Sharing out the kinetic energy in H₉⁸⁺ as a capped square prism

Nuclei 1–4 (charge 1) are at height z = 0.24, 0.42 from the z axis, at azimuths 0°, 90°, 180° and 270°; nuclei 5–8 (charge 1) are at height z = −0.24, 0.42 from the z axis, at azimuths 0°, 90°, 180° and 270°; nucleus 9 (charge 1) is at (0,0,0.84). They are held fixed. An electron in ℝ³, at distances r₁, …, r₉ from them, has H = −½Δ − 1/r₁ − … − 1/r₉ in atomic units. How well do fragments of fewer than 9 nuclei bound its ground energy E from below?

Bounds are rounded outwards (lower ones down, upper ones up). Gaps, and the percentages of them closed, come from the printed bounds.

The point group C₄v makes the sites within {1–4} and {5–8} equivalent. The distances are
site | to 1–4 | to 5–8 | to 9
1 | 0.594 (×2), 0.84 | 0.48, 0.764 (×2), 0.967 | 0.732
5 | 0.48, 0.764 (×2), 0.967 | 0.594 (×2), 0.84 | 1.16
9 | 0.732 (×4) | 1.16 (×4) | –

If H is an average of Hamiltonians with charges on fewer sites, E is at least the average of their ground energies, since H's ground state is a trial state for each of these fragments. If each fragment's weight is shared among its images under C₄v, it's enough to match the total charges 4 on {1–4}, 4 on {5–8} and 1 on {9}. Single atoms do best with charge 9 each and the weights 4/9, 4/9 and 1/9, which gives E ≥ −40.5. For more sites, a search with linear programs picks weights, and charges in steps of 0.5. Beyond pairs it skips some sets of sites, favouring the most spread out. Pairs are certified in spheroidal coordinates, larger fragments by Birman–Schwinger.

With nearest-neighbour pairs:
−½Δ − 3.5/r₁ − 5/r₅ (sites 0.48 apart) ≥ −20.51, weight 2/5
−½Δ − 4/r₁ − 5/r₅ ≥ −21.94, weight 2/5
−½Δ − 5/r₁ − 5/r₉ (sites 0.732 apart) ≥ −20.73, weight 1/5
The charges add up: (2/5)(3.5) + (2/5)(4) + (1/5)(5) = 4 on {1–4}; (2/5)(5) + (2/5)(5) = 4 on {5–8}; (1/5)(5) = 1 on {9}. So E ≥ −(2/5)(20.51) − (2/5)(21.94) − (1/5)(20.73) ≥ −21.13.

With all pairs:
−½Δ − 4.5/r₁ − 4.5/r₃ (sites 0.84 apart) ≥ −16.55, weight 1/9
−½Δ − 4.5/r₁ − 4.5/r₇ (sites 0.967 apart) ≥ −15.53, weight 2/3
−½Δ − 4.5/r₅ − 4.5/r₉ (sites 1.16 apart) ≥ −14.44, weight 2/9
The charges add up: (1/9)(9) + (2/3)(4.5) = 4 on {1–4}; (2/3)(4.5) + (2/9)(4.5) = 4 on {5–8}; (2/9)(4.5) = 1 on {9}. So E ≥ −(1/9)(16.55) − (2/3)(15.53) − (2/9)(14.44) ≥ −15.41.

With triples:
−½Δ − 3/r₁ − 3/r₃ − 2.5/r₆ (sites 0.84, 0.764, 0.764 apart) ≥ −12.88, weight 10/49
−½Δ − 3/r₁ − 3/r₃ − 3/r₆ ≥ −13.93, weight 3/7
−½Δ − 2.5/r₁ − 3/r₆ − 3/r₈ (sites 0.764, 0.764, 0.84 apart) ≥ −12.88, weight 4/49
−½Δ − 3/r₅ − 3/r₇ − 3.5/r₉ (sites 0.84, 1.16, 1.16 apart) ≥ −12.47, weight 2/7
The charges add up: (10/49)(6) + (3/7)(6) + (4/49)(2.5) = 4 on {1–4}; (10/49)(2.5) + (3/7)(3) + (4/49)(6) + (2/7)(6) = 4 on {5–8}; (2/7)(3.5) = 1 on {9}. So E ≥ −(10/49)(12.88) − (3/7)(13.93) − (4/49)(12.88) − (2/7)(12.47) ≥ −13.22.

With quadruples:
−½Δ − 2/r₁ − 2.5/r₃ − 2/r₆ − 2/r₈ (sites 0.84, 0.764, 0.764, 0.764, 0.764, 0.84 apart) ≥ −12.01, weight 8/13
−½Δ − 2.5/r₁ − 2.5/r₃ − 2.5/r₆ − 2/r₉ (sites 0.84, 0.764, 0.732, 0.764, 0.732, 1.16 apart) ≥ −13.56, weight 2/13
−½Δ − 2/r₁ − 2.5/r₆ − 2.5/r₈ − 3/r₉ (sites 0.764, 0.764, 0.732, 0.84, 1.16, 1.16 apart) ≥ −13.43, weight 3/13
The charges add up: (8/13)(4.5) + (2/13)(5) + (3/13)(2) = 4 on {1–4}; (8/13)(4) + (2/13)(2.5) + (3/13)(5) = 4 on {5–8}; (2/13)(2) + (3/13)(3) = 1 on {9}. So E ≥ −(8/13)(12.01) − (2/13)(13.56) − (3/13)(13.43) ≥ −12.58.

All 9 nuclei together, with 13 Sturmian shells each, give −12.0329 ≤ E ≤ −12.0302 in 1.5 s. Gaps are measured from −12.0302.
fragments | site sets tried | lower | gap/(−E) | previous gap closed | added time
atoms | 3 | −40.5 | 237% | – | –
nearest-neighbour pairs | 2 | −21.13 | 76% | 68% | 0.6 s
all pairs | 9 | −15.41 | 28% | 63% | 0.7 s
triples | 8 | −13.22 | 9.9% | 65% | 11 s
quadruples | 7 | −12.58 | 4.6% | 54% | 20 s

By weight, the chosen pairs are 0.996 apart, against 0.766 over all 36 pairs. Searching again without one pair and its equivalents takes −15.41 to −16.12 for {5,9}, −16.09 for {1,7} and −15.65 for {1,3}. The pair bound lets each fragment choose its own state, with these uncertified moments:
state | ⟨−½Δ⟩ | ⟨1/r⟩ at 1–4 | ⟨1/r⟩ at 5–8 | ⟨1/r⟩ at 9
{1,3}, charges 4.5, 4.5 | 8.94 | 2.83 | – | –
{1,7}, charges 4.5, 4.5 | 8.84 | 2.71 | 2.71 | –
{5,9}, charges 4.5, 4.5 | 9.00 | – | 2.60 | 2.60
all 9 | 3.4 | 1.83 | 1.71 | 1.26
On average they pay 8.89 of kinetic energy for 24.3 of attraction, where the real state pays 3.4 for 15.4.